A wire network of seven cells at flux 1/10 per square

· · · 1 ·
2 2 3 3 4
2 2 5 5 ·
· 6 · 7 ·

Equal digits mark the unit squares of one cell, and thin wires follow the cells' outlines. With f = 1/10 flux quanta per square, bound the lowest eigenvalue λ of (−i d/ds − a)², where a is the vector potential along a wire and junctions are Kirchhoff. In a superconductor, λ sets the Little–Parks shift of Tc.

Bounds are rounded outwards (lower ones down, upper ones up). Percentages come from the printed bounds.

From the picture's lower left corner, the junctions are at A(2, 3), B(3, 3), C(4, 3), D(2, 2), E(4, 2), F(1, 1), G(2, 1), H(3, 1), I(4, 1). A ring of length P whose flux is δ from an integer costs at least (2πδ/P)². Share out each wire's kinetic energy among rings:

cells enclosed | wires | P | flux | level | share | share×level ≥
1 | BC BC′ | 4 | 1/10 | π²/400 | 7/12 | 0.0143
2 | AD AF DG FG | 8 | 2/5 | π²/100 | 1/12 | 0.0082
4 | CE CE′ | 4 | 1/10 | π²/400 | 7/12 | 0.0143
6 | FG FG′ | 4 | 1/10 | π²/400 | 7/12 | 0.0143
7 | HI HI′ | 4 | 1/10 | π²/400 | 2/3 | 0.0164
2, 3 | AB AF BC CE DE DG FG | 12 | 3/5 | π²/225 | 1/6 | 0.0073
2, 5 | AD AF DE EI FG GH HI | 12 | 3/5 | π²/225 | 1/6 | 0.0073
2, 6 | AD AF DG FG′ | 10 | 1/2 | π²/100 | 1/4 | 0.0246
5, 7 | DE DG EI GH HI′ | 8 | 3/10 | 9π²/1600 | 1/4 | 0.0138
1, 3, 4 | AB AD BC′ CE′ DE | 10 | 2/5 | 4π²/625 | 1/4 | 0.0157
1, 3, 5 | AB AD BC′ CE DG EI GH HI | 10 | 1/2 | π²/100 | 1/12 | 0.0082
3, 4, 5 | AB AD BC CE′ DG EI GH HI | 10 | 1/2 | π²/100 | 1/12 | 0.0082
3, 5, 7 | AB AD BC CE DG EI GH HI′ | 10 | 1/2 | π²/100 | 1/12 | 0.0082

No wire's shares may exceed 1 in all, and each wire collects share×level from every ring through it. The phase θ is for later.

wire | cells beside it | ℓ | θ = 2πf∫x dy | share used | cost per probability
AB | 3 | 1 | 0 | 2/3 | 0.0073 + 0.0157 + 0.0082 + 0.0082 + 0.0082 = 0.0476
AD | 2, 3 | 1 | −2π/5 | 1 | 0.0082 + 0.0073 + 0.0246 + 0.0157 + 0.0082 + 0.0082 + 0.0082 = 0.0804
AF | 2 | 5 | 0 | 2/3 | 0.0082 + 0.0073 + 0.0073 + 0.0246 = 0.0474
BC | 1, 3 | 1 | 0 | 11/12 | 0.0143 + 0.0073 + 0.0082 + 0.0082 = 0.0380
BC′ | 1 | 3 | −π/5 | 11/12 | 0.0143 + 0.0157 + 0.0082 = 0.0382
CE | 3, 4 | 1 | −4π/5 | 11/12 | 0.0143 + 0.0073 + 0.0082 + 0.0082 = 0.0380
CE′ | 4 | 3 | −π | 11/12 | 0.0143 + 0.0157 + 0.0082 = 0.0382
DE | 3, 5 | 2 | 0 | 5/6 | 0.0073 + 0.0073 + 0.0138 + 0.0157 = 0.0441
DG | 2, 5 | 1 | −2π/5 | 1 | 0.0082 + 0.0073 + 0.0246 + 0.0138 + 0.0082 + 0.0082 + 0.0082 = 0.0785
EI | 5 | 1 | −4π/5 | 2/3 | 0.0073 + 0.0138 + 0.0082 + 0.0082 + 0.0082 = 0.0457
FG | 2, 6 | 1 | 0 | 1 | 0.0082 + 0.0143 + 0.0073 + 0.0073 = 0.0371
FG′ | 6 | 3 | π/5 | 5/6 | 0.0143 + 0.0246 = 0.0389
GH | 5 | 1 | 0 | 2/3 | 0.0073 + 0.0138 + 0.0082 + 0.0082 + 0.0082 = 0.0457
HI | 5, 7 | 1 | 0 | 1 | 0.0164 + 0.0073 + 0.0082 + 0.0082 = 0.0401
HI′ | 7 | 3 | π/5 | 1 | 0.0164 + 0.0138 + 0.0082 = 0.0384

The cheapest wire bounds the whole, so λ ≥ 0.0371, set by FG. From above, London's trial state has constant modulus. If its phase winds (0, 1, 0, 0, 0, 0, 0) times around the cells, its loop currents 2πj obey Kirchhoff's equations, with lengths as resistances and winding − flux as the source:

4j₁ − j₃ = −1/10
8j₂ − j₃ − j₅ − j₆ = 1 − 2/5
−j₁ − j₂ + 6j₃ − j₄ − 2j₅ = −1/5
−j₃ + 4j₄ = −1/10
−j₂ − 2j₃ + 6j₅ − j₇ = −1/5
−j₂ + 4j₆ = −1/10
−j₅ + 4j₇ = −1/10

Thus j ≈ (−0.03776, 0.06165, −0.05103, −0.03776, −0.04616, −0.00959, −0.03654), and Σj×(right side) ≈ 0.068593. Times 4π², over the total length 28, this gives λ ≤ 0.09672. The windings (0, 0, 0, 0, 0, 0, 0) give the next-lowest value, 0.1188.

Solving on each wire gives an exact count. The levels below k² number Σ⌊kℓ/π⌋ plus the negative pivots of the Hermitian matrix with diagonal Σ cot kℓ and off-diagonals −Σexp(iθ)/sin kℓ.

Here every kℓ is below π, so only the pivots count.

k | pivots, A to I | count
0.2836 | 7.02, 5.92, 4.86, 5.62, 3.78, 4.01, 4.31, 4.77, 0.00044 | 0
0.2837 | 7.01, 5.92, 4.86, 5.62, 3.78, 4.01, 4.30, 4.77, −0.0034 | 1

The count gives 0.080428 ≤ λ ≤ 0.080486. The rings reach 46% of that upper bound, and London's exceeds it by 20%.

The three methods at this and other fields:

flux f | rings' bound, best shares | λ | London's bound | windings
1/20 | 0.0175 | 0.0288 to 0.0289 | 0.0297 | (0, 0, 0, 0, 0, 0, 0)
1/10 | 0.0392 | 0.080428 to 0.080486 | 0.0968 | (0, 1, 0, 0, 0, 0, 0)
1/5 | 0.0377 | 0.104 to 0.105 | 0.147 | (0, 1, 1, 0, 0, 0, 0)
3/10 | 0.0771 | 0.145 to 0.146 | 0.195 | (0, 1, 1, 0, 1, 0, 0)
2/5 | 0.0510 | 0.176 to 0.177 | 0.250 | (0, 2, 1, 0, 1, 0, 0)
1/2 | 0.0798 | 0.154 to 0.155 | 0.359 | (0, 2, 1, 1, 1, 0, 1)